A lower bound worked in full for FCO⁺, (4e, 4o)

The model geometry is linear, with these bond lengths in Å: C–O 1.12; C–F 1.19. H is the Coulomb Hamiltonian of 4 electrons in the 4 natural orbitals of a ¹A₁ CASSCF/def2-SVP solution, with 9 inner orbitals (7 a₁, 1 b₁, 1 b₂) kept full.

Orbitals (C2v labels; main atomic weights):
1 (b₁), 2 (b₂): π(C–O); O 2p 69%, C 2p 27%
3 (b₁), 4 (b₂): π*(C–O); C 2p 60%, O 2p 27%

With E_pq = Σ_σ a†_pσ a_qσ, and leaving out the constant energy of the nuclei and inner orbitals, H = Σ h_pq E_pq + ½ Σ (pq|rs)(E_pq E_rs − δ_qr E_ps). The integrals below, rounded to whole millihartrees (mEh), define this finite model, whose lower bounds say nothing about the continuum. Those not related to them by permutation symmetry are zero.
h₁₁ = −2818, h₂₂ = −2818, h₃₃ = −2153, h₄₄ = −2153, h₁₃ = 361, h₂₄ = −361
(11|11) = 654, (22|22) = 654, (33|33) = 636, (44|44) = 636, (11|22) = 599, (11|33) = 612, (11|44) = 568, (22|33) = 568, (22|44) = 612, (33|44) = 586
(12|12) = 27, (13|13) = 186, (14|14) = 17, (23|23) = 17, (24|24) = 186, (34|34) = 25
(11|13) = −131, (11|24) = 114, (12|14) = 9, (12|23) = −9, (12|34) = −22, (13|22) = −114, (13|24) = −151, (13|33) = −62, (13|44) = −57, (14|23) = −17, (14|34) = −2, (22|24) = 131, (23|34) = 2, (24|33) = 57, (24|44) = 62

Enclose its lowest singlet energy E by a trial state and a certificate short enough to check.

Energy bounds are rounded outwards (lower ones down, upper ones up), and floors on eigenvalues and the certificate's constant are rounded down. Gaps come from the printed energies.

The determinant Φ with occupations |2200⟩ has E₀ = 2h₁₁ + 2h₂₂ + (11|11) + (22|22) + 4(11|22) − 2(12|12) = −7622. These orthogonal functions have its spin:
E₃₁E₄₂Φ, with squared norm 4 and coupling to Φ 4(13|24) − 2(14|23) = −570
E₃₁²Φ/2, with coupling to Φ (13|13) = 186, lies −2h₁₁ + 2h₃₃ − (11|11) + (33|33) − 4(11|22) + 4(22|33) + 2(12|12) − 2(23|23) = 1208 above it
E₄₂²Φ/2, with coupling to Φ (24|24) = 186
E₃₁²E₄₂²Φ/4, with coupling to Φ 0
On Φ and these, H − E₀ has the lower triangle [0; −570, 6216; 186, −560, 1208; 186, −560, 0, 1208; 0, −570, 186, 186, 2576]. The coefficients 1, 0.07, −0.12, −0.12, 0.03 give E ≤ −7622 − 87.7692/1.0493 ≤ −7705.64. Full CI, which is numerically exact, gives E ≤ −7708.663, so the correlation energy E₀ − E is 86.663 mEh.

On 4 electrons, H is a sum over pairs of K = (h + h′)/3 + v, where h and h′ act on the pair's two electrons and v is their repulsion. A singlet has on average 3 singlet and 3 triplet pairs. Each costs at least K's lowest eigenvalue for its spin (the D condition). The normalized pair 11 has 2×(−2818)/3 + 654 = −1224.7, and 12 has (−2818 − 2818)/3 + 599 ± 27. Here are K's blocks, as rounded lower triangles, each with a floor on its eigenvalues that was proved by exact elimination.
Singlet 11, 13, 22, 24, 33, 44: [−1224.7; −15.1, −859.0; 27.0, −12.7, −1224.7; 12.7, −39.0, 15.1, −859.0; 186.0, 82.5, 17.0, 2.8, −799.3; 17.0, −2.8, 186.0, −82.5, 25.0, −799.3] ≥ −1312.8
Singlet 12, 14, 23, 34: [−1252.7; 2.7, −1072.0; −2.7, −173.0, −1072.0; −168.0, 61.3, −61.3, −824.3] ≥ −1313.3
Triplet 12, 14, 23, 34: [−1306.7; −15.3, −1106.0; −15.3, 129.0, −1106.0; −134.0, 65.3, 65.3, −874.3] ≥ −1345.0
Triplet 13, 24: [−1231.0; −5.0, −1231.0] ≥ −1236.0
So E ≥ −3×1313.3 − 3×1345.0 = −7974.9, a gap of 307% of the correlation energy.

Holes give the Q condition. The full shell has the Fock elements F₁₁ = −2818 + 654 + 2×599 − 27 + 2×612 − 186 + 2×568 − 17 = 1164, F₂₂ = −2818 + 654 + 2×599 − 27 + 2×568 − 17 + 2×612 − 186 = 1164, F₃₃ = −2153 + 636 + 2×612 − 186 + 2×568 − 17 + 2×586 − 25 = 1787, F₄₄ = −2153 + 636 + 2×568 − 17 + 2×612 − 186 + 2×586 − 25 = 1787, F₁₃ = −163 and F₂₄ = 163, and the energy tr(h + F) = −4040. Its 4 holes have −F for h and the same repulsion, and form 3 singlet and 3 triplet pairs.
Singlet 11, 13, 22, 24, 33, 44: [−122.0; −108.4, −185.7; 27.0, −12.7, −122.0; 12.7, −39.0, 108.4, −185.7; 186.0, −10.8, 17.0, 2.8, −555.3; 17.0, −2.8, 186.0, 10.8, 25.0, −555.3] ≥ −640.1
Singlet 12, 14, 23, 34: [−150.0; 68.7, −398.7; −68.7, −173.0, −398.7; −168.0, −4.7, 4.7, −580.3] ≥ −639.8
Triplet 12, 14, 23, 34: [−204.0; 50.7, −432.7; 50.7, 129.0, −432.7; −134.0, −0.7, −0.7, −630.3] ≥ −670.0
Triplet 13, 24: [−557.7; −5.0, −557.7] ≥ −562.7
So E ≥ −4040 − 3×640.1 − 3×670.0 = −7970.3, a gap of 302%.

Subtracting squares first does better. Let γ_pq = ⟨E_pq⟩ and Γ_pq,rs = Σ_στ ⟨a†_pσ a†_qτ a_sτ a_rσ⟩ = Γ_qp,sr = Γ_rs,pq in a real state, so that ⟨H⟩ = Σ h_pq γ_pq + ½ Σ (pr|qs) Γ_pq,rs. ‖B‖² is ⟨B†B⟩ summed over any spin components, and P†_pq = a†_p↑a†_q↓ + a†_q↑a†_p↓ (one term if p = q).
s₁ = ‖E₂₄ − 0.53E₁₃ − 0.23E₃₁ + 0.22E₄₂‖² = 0.0529γ₁₁ + 0.0484γ₂₂ + 0.2809γ₃₃ + γ₄₄ + 0.3338Γ₁₃,₃₁ + 1.0484Γ₂₄,₄₂ + 0.2438Γ₁₁,₃₃ − 0.6932Γ₁₂,₃₄ − 1.1612Γ₁₄,₃₂ + 0.44Γ₂₂,₄₄
s₂ = ‖E₄₃ − 0.89E₂₁ + 0.81E₂₃ − 0.32E₁₂‖² = 0.7921γ₁₁ + 0.1024γ₂₂ + 1.6561γ₃₃ − 1.4418γ₁₃ + 0.8945Γ₁₂,₂₁ + 0.6561Γ₂₃,₃₂ + Γ₃₄,₄₃ + 0.5696Γ₁₁,₂₂ − 1.4418Γ₁₂,₂₃ − 0.5184Γ₁₃,₂₂ − 0.64Γ₁₃,₂₄ − 1.78Γ₁₄,₂₃ + 1.62Γ₂₃,₃₄
s₃ = ‖P†₂₂ + 0.19P†₂₄ + 0.11P†₄₄‖² = 1.0843 − 1.0361γ₂₂ − 0.0482γ₄₄ − 0.4218γ₂₄ + 0.5Γ₂₂,₂₂ + 0.0361Γ₂₄,₂₄ + 0.0361Γ₂₄,₄₂ + 0.00605Γ₄₄,₄₄ + 0.38Γ₂₂,₂₄ + 0.11Γ₂₂,₄₄ + 0.0418Γ₂₄,₄₄
s₄ = ‖E₁₃ + 0.27E₄₄ + 0.15E₃₁ − 0.14E₄₂‖² = 0.0225γ₁₁ + 0.0196γ₂₂ + γ₃₃ + 0.0729γ₄₄ − 0.0756γ₂₄ + 1.0225Γ₁₃,₃₁ + 0.0196Γ₂₄,₄₂ + 0.0729Γ₄₄,₄₄ + 0.3Γ₁₁,₃₃ − 0.28Γ₁₂,₃₄ − 0.042Γ₁₄,₃₂ + 0.621Γ₁₄,₃₄ − 0.0756Γ₂₄,₄₄
s₅ = ‖P†₁₂ + 0.5P†₁₄ − 0.11P†₃₄‖² = 2.5242 − 1.25γ₁₁ − γ₂₂ − 0.0121γ₃₃ − 0.2621γ₄₄ + 0.11γ₁₃ − γ₂₄ + Γ₁₂,₁₂ + Γ₁₂,₂₁ + 0.25Γ₁₄,₁₄ + 0.25Γ₁₄,₄₁ + 0.0121Γ₃₄,₃₄ + 0.0121Γ₃₄,₄₃ + Γ₁₂,₁₄ − 0.22Γ₁₂,₃₄ + Γ₁₂,₄₁ − 0.22Γ₁₂,₄₃ − 0.11Γ₁₄,₃₄ − 0.11Γ₁₄,₄₃
s₆ = ‖P†₁₁ + 0.13P†₃₃ − 0.11P†₁₃‖² = 1.0411 − 1.0121γ₁₁ − 0.029γ₃₃ + 0.2486γ₁₃ + 0.5Γ₁₁,₁₁ + 0.0121Γ₁₃,₁₃ + 0.0121Γ₁₃,₃₁ + 0.00845Γ₃₃,₃₃ − 0.22Γ₁₁,₁₃ + 0.13Γ₁₁,₃₃ − 0.0286Γ₁₃,₃₃
s₇ = ‖E₁₄ − 0.26E₁₂ + 0.08E₂₁‖² = 0.0064γ₁₁ + 0.0676γ₂₂ + γ₄₄ − 0.52γ₂₄ + 0.074Γ₁₂,₂₁ + Γ₁₄,₄₁ − 0.0416Γ₁₁,₂₂ + 0.16Γ₁₁,₂₄ − 0.52Γ₁₂,₄₁
s₈ = ‖E₂₃ + 0.58E₂₁ − 0.28E₄₃ + 0.05E₁₂‖² = 0.3364γ₁₁ + 0.0025γ₂₂ + 1.0784γ₃₃ + 1.16γ₁₃ + 0.3389Γ₁₂,₂₁ + Γ₂₃,₃₂ + 0.0784Γ₃₄,₄₃ + 0.058Γ₁₁,₂₂ + 1.16Γ₁₂,₂₃ + 0.1Γ₁₃,₂₂ − 0.028Γ₁₃,₂₄ − 0.3248Γ₁₄,₂₃ − 0.56Γ₂₃,₃₄

In ⟨H⟩ − 307s₁ − 42s₂ − 239.9s₃ − 198s₄ − 65s₅ − 183.5s₆ − 84.9s₇ − 36s₈, these coefficients change:
constant: −1.0843×239.9 − 2.5242×65 − 1.0411×183.5 ≥ −615.24
γ₁₁: −2818 − 0.0529×307 − 0.7921×42 − 0.0225×198 + 1.25×65 + 1.0121×183.5 − 0.0064×84.9 − 0.3364×36 ≈ −2617.65
γ₂₂: −2818 − 0.0484×307 − 0.1024×42 + 1.0361×239.9 − 0.0196×198 + 65 − 0.0676×84.9 − 0.0025×36 ≈ −2533.31
γ₃₃: −2153 − 0.2809×307 − 1.6561×42 − 198 + 0.0121×65 + 0.029×183.5 − 1.0784×36 ≈ −2539.51
γ₄₄: −2153 − 307 + 0.0482×239.9 − 0.0729×198 + 0.2621×65 − 84.9 ≈ −2530.73
γ₁₃: 722 + 1.4418×42 − 0.11×65 − 0.2486×183.5 − 1.16×36 ≈ 688.03
γ₂₄: −722 + 0.4218×239.9 + 0.0756×198 + 65 + 0.52×84.9 ≈ −496.69
Γ₁₁,₁₁: 327 − 0.5×183.5 = 235.25
Γ₁₂,₁₂: 599 − 65 = 534
Γ₁₂,₂₁: 27 − 0.8945×42 − 65 − 0.074×84.9 − 0.3389×36 ≈ −94.05
Γ₁₃,₁₃: 612 − 0.0121×183.5 ≈ 609.78
Γ₁₃,₃₁: 186 − 0.3338×307 − 1.0225×198 − 0.0121×183.5 ≈ −121.15
Γ₁₄,₁₄: 568 − 0.25×65 = 551.75
Γ₁₄,₄₁: 17 − 0.25×65 − 84.9 = −84.15
Γ₂₂,₂₂: 327 − 0.5×239.9 = 207.05
Γ₂₃,₃₂: 17 − 0.6561×42 − 36 ≈ −46.56
Γ₂₄,₂₄: 612 − 0.0361×239.9 ≈ 603.34
Γ₂₄,₄₂: 186 − 1.0484×307 − 0.0361×239.9 − 0.0196×198 ≈ −148.4
Γ₃₃,₃₃: 318 − 0.00845×183.5 ≈ 316.45
Γ₃₄,₃₄: 586 − 0.0121×65 ≈ 585.21
Γ₃₄,₄₃: 25 − 42 − 0.0121×65 − 0.0784×36 ≈ −20.61
Γ₄₄,₄₄: 318 − 0.00605×239.9 − 0.0729×198 ≈ 302.11
Γ₁₁,₁₃: −262 + 0.22×183.5 = −221.63
Γ₁₁,₂₂: 27 − 0.5696×42 + 0.0416×84.9 − 0.058×36 ≈ 4.52
Γ₁₁,₂₄: 18 − 0.16×84.9 ≈ 4.42
Γ₁₁,₃₃: 186 − 0.2438×307 − 0.3×198 − 0.13×183.5 ≈ 27.9
Γ₁₂,₁₄: 228 − 65 = 163
Γ₁₂,₂₃: −18 + 1.4418×42 − 1.16×36 ≈ 0.8
Γ₁₂,₃₄: −302 + 0.6932×307 + 0.28×198 + 0.22×65 ≈ −19.45
Γ₁₂,₄₁: 18 − 65 + 0.52×84.9 ≈ −2.85
Γ₁₂,₄₃: −34 + 0.22×65 = −19.7
Γ₁₃,₂₂: −18 + 0.5184×42 − 0.1×36 ≈ 0.17
Γ₁₃,₂₄: −44 + 0.64×42 + 0.028×36 ≈ −16.11
Γ₁₃,₃₃: −124 + 0.0286×183.5 ≈ −118.75
Γ₁₄,₂₃: −44 + 1.78×42 + 0.3248×36 ≈ 42.45
Γ₁₄,₃₂: −302 + 1.1612×307 + 0.042×198 ≈ 62.8
Γ₁₄,₃₄: −114 − 0.621×198 + 0.11×65 ≈ −229.81
Γ₁₄,₄₃: −4 + 0.11×65 = 3.15
Γ₂₂,₂₄: 262 − 0.38×239.9 ≈ 170.84
Γ₂₂,₄₄: 186 − 0.44×307 − 0.11×239.9 ≈ 24.53
Γ₂₃,₃₄: 4 − 1.62×42 + 0.56×36 = −43.88
Γ₂₄,₄₄: 124 − 0.0418×239.9 + 0.0756×198 ≈ 128.94
Sharing each, unrounded, among its equal moments gives new integrals, and a new K.
Singlet 11, 13, 22, 24, 33, 44: [−1274.60; 5.45, −1230.42; 4.52, 0.12, −1274.77; 3.12, −25.06, 3.73, −1233.07; 27.90, 78.20, 17.00, 2.83, −1060.11; 17.00, −2.83, 24.53, −25.90, 25.00, −1082.93] ≥ −1279.80
Singlet 12, 14, 23, 34: [−1277.04; −2.71, −1248.53; 1.07, 52.63, −1169.49; −19.57, 1.34, −47.72, −1125.48] ≥ −1279.81
Triplet 12, 14, 23, 34: [−1088.93; 0.14, −1080.23; −0.27, −10.18, −1076.38; 0.13, −1.81, 3.84, −1084.26] ≥ −1089.06
Triplet 13, 24: [−988.12; 8.94, −936.27] ≥ −989.62
So E ≥ −615.24 − 3×1279.81 − 3×1089.06 = −7721.85, a gap of 15%, and with the short trial state −7721.85 ≤ E ≤ −7705.64.

What each square buys, with the weights optimized afresh each time:
square | E ≥ with those up to it | E ≥ with all but it
s₁ | −7826.1 | −7928
s₂ | −7818.7 | −7780.0
s₃ | −7785.6 | −7784.2
s₄ | −7760.1 | −7765.7
s₅ | −7750.6 | −7760.1
s₆ | −7741.3 | −7746.6
s₇ | −7739.9 | −7739.9
s₈ | −7721.2 | −7739.9

A semidefinite program over all squares of aa, a†a† and a†a (DQG) certifies −7711.15 (a gap of 2.9%, in 0.04 s). Adding T1 and T2′, the sums of two squares of cubic operators whose three-electron terms cancel, gives −7709.411 (a gap of 0.86%, in 0.1 s).